The best shape of cluster for the Hubbard model on the ladder with decorated rungs at n = 1

Spin-½ electrons move on an infinite one-dimensional lattice with sites A, B and C in each cell. Each cell's bonds, with the far end's cell offset in brackets, are of two types:
  α (legs): A–A(1), C–C(1), with t = 1
  β (rungs): A–B, B–C, with t = 0.5
Coordination numbers are 3 for A and C, and 2 for B.

  H = −Σ_bonds t T_ij + Σ_sites (U/2) q_i²,

with T_ij = Σ_σ (c†_iσ c_jσ + h.c.) and q_i = n_i − 1. Here U = 4. There is n = 1 electron per site, and e is the ground-state energy per site.

Which of these clusters of six sites gives the highest lower bound on e? Sites are named by position, so B1 is site B of cell 1.
  (a) A0 B0 C0 A1 A2 B2
  (b) A0 B0 A1 B1 A2 B2
  (c) A0 B0 A1 A2 A3 B3
  (d) A0 A1 B1 A2 B2 A3
  (e) A0 C0 A1 B1 C1 A2
  (f) A0 B0 A1 A2 A3 A4
  (g) A0 A1 B1 A2 A3 A4
  (h) A0 A1 A2 B2 A3 A4
  (i) A0 B0 C0 A1 B1 C1

Bounds are rounded outwards (lower ones down, upper ones up). Gaps come from the printed numbers.

Averaging a ground state over the lattice's symmetries keeps its energy and gives equivalent terms equal means. The equivalent sites are A ~ C. So if a cluster operator h has the same total coefficient, for each type of term, as one cell of H, then 3e = ⟨h⟩, which is at least the lowest level λ of h over all sectors of particle number and Sᶻ. Particle–hole symmetry makes a chemical potential unnecessary. A cluster's means refer to the lowest state of h, or to a mixture if there are several. A cell has two α bonds and two β bonds, so with the sites numbered as listed, equal weights are:
cluster | bonds | shape | weight of a bond (α, β) | of a site (A, B)
(a) | α 14 45, β 12 23 56 | path | 1, 2/3 | 1/2, 1/2
(b) | α 13 35, β 12 34 56 | tree | 1, 2/3 | 2/3, 1/3
(c) | α 13 34 45, β 12 56 | path | 2/3, 1 | 1/2, 1/2
(d) | α 12 24 46, β 23 45 | tree | 2/3, 1 | 1/2, 1/2
(e) | α 13 25 36, β 34 45 | tree | 2/3, 1 | 2/5, 1
(f) | α 13 34 45 56, β 12 | path | 1/2, 2 | 2/5, 1
(g) | α 12 24 45 56, β 23 | tree | 1/2, 2 | 2/5, 1
(h) | α 12 23 35 56, β 34 | tree | 1/2, 2 | 2/5, 1
(i) | α 14 36, β 12 23 45 56 | 6-ring | 1, 1/2 | 1/2, 1/2

Upper bounds come from trial states. Uncorrelated sites, filled at random so as to minimize just the on-site terms, have energy 0. A Hartree–Fock state in a doubled cell (local spins up to 0.47, hardly any net spin) gives e ≤ −0.3862. Matrix-product states of bond dimension 16, 40 and 100 give e ≤ −0.4382, −0.4455 and −0.4486. A gap is the distance from a lower bound to −0.4486, relative to the energy 0.4486 gained over the uncorrelated sites.

N lists the particle numbers in one optimal mixture, with uncertified probabilities.
cluster | equal weights | optimized weights | gap | N | seconds
(a) | −0.7476 | −0.6406 | 43% | 5 (0.055), 6 (0.890), 7 (0.055) | 0.4
(b) | −0.6384 | −0.5722 | 28% | 5 (0.008), 6 (0.985), 7 (0.007) | 0.3
(c) | −0.6786 | −0.6766 | 51% | 6 | 0.2
(d) | −0.6299 | −0.5447 | 21% | 6 | 0.2
(e) | −0.6953 | −0.5609 | 25% | 5 (0.02), 6 (0.96), 7 (0.02) | 0.3
(f) | −0.7670 | −0.6775 | 51% | 5 (0.064), 6 (0.872), 7 (0.064) | 0.3
(g) | −0.6823 | −0.5558 | 24% | 5 (0.05), 6 (0.90), 7 (0.05) | 0.4
(h) | −0.7512 | −0.5509 | 23% | 5 (0.11), 6 (0.78), 7 (0.11) | 0.3
(i) | −0.8664 | −0.8664 | 93% | 6 | 0.2

Cluster (d) is best either way. More bonds do not settle it: (i) has 6, against 5 in (d). Reweighting helps (h) most, by 0.2003.

The weights of (h) round to
  h = −0.22(T_12 + T_56)/2 − 1.78(T_23 + T_35)/2 − T_34 − 0.05(q_1² + q_6²)/2 + 1.02(q_2² + q_5²)/2 + 3.03 q_3² + 2 q_4².
With 0, 1, 2, … electrons the lowest levels are about 6.00, 2.01, −0.40, −1.22, −1.617, −1.653, −1.652, −1.653, −1.617, −1.22, −0.40, 2.01, 6.00. The proved minimum gives e ≥ −1.6535/3 ≥ −0.5512. A separate certificate, not shown, has less rounded coefficients, and its own minimum over all particle numbers gives −0.5509.

For (d), h is the sum over rows of the coefficient times the average of the operators.
operators | equal share | mean at equal shares (uncertified) | optimized coefficient, rounded
T_ij on α bonds, total −2:
  T_12, T_46 | 2/3 | 1.28 | −0.97
  T_24 | 1/3 | 0.74 | −1.03
q_i² on A and C, total 4:
  q_1², q_6² | 1/2 | 0.18 | 0.16
  q_2², q_4² | 1/2 | 0.28 | 3.84
The terms that leave no choice add −(T_23 + T_45)/2 + 2(q_3² + q_5²)/2.
The levels are about 6.00, 2.86, 0.66, −0.42, −1.28, −1.47, −1.634, −1.47, −1.28, −0.42, 0.66, 2.86, 6.00. The proved minimum gives e ≥ −1.6340/3 ≥ −0.5447. Equal weights let ⟨T_12⟩ exceed ⟨T_24⟩ by 0.54, and the optimum brings both to about 1.07.

The gap 0.0961 of (d) splits among the terms of H by the difference of their uncertified means:
term | coefficient per site | mean in the bound | in the best trial state | part of the gap
T_ij on α bonds | −2/3 | 1.0735 | 0.9199 | 0.102
T_ij on β bonds | −1/3 | 0.6295 | 0.4731 | 0.052
q_i² on A and C | 4/3 | 0.2516 | 0.2110 | −0.054
q_i² on B | 2/3 | 0.0681 | 0.0614 | −0.004

Two shapes can share H, each adding its own λ. Pairing (d) with (e) gives −0.5441 and with (h) −0.5446, and pairing it with (a), (b), (c), (f), (g) or (i) gains nothing at this precision.

Result: −0.5441 ≤ e ≤ −0.4486, a gap of 21%. The lower bound comes from pairing (d) with (e), by a separate certificate that is not shown. The best mean-field energy found, −0.3862, is too high by 0.0624 to 0.1579.

With U set to zero, the optimized bounds become (a) −1.3334, (b) −1.1548, (c) −1.3574, (d) −1.1548, (e) −1.1548, (f) −1.3574, (g) −1.1548, (h) −1.1548 and (i) −1.4832, so now (b), (d), (e), (g) and (h) tie for best.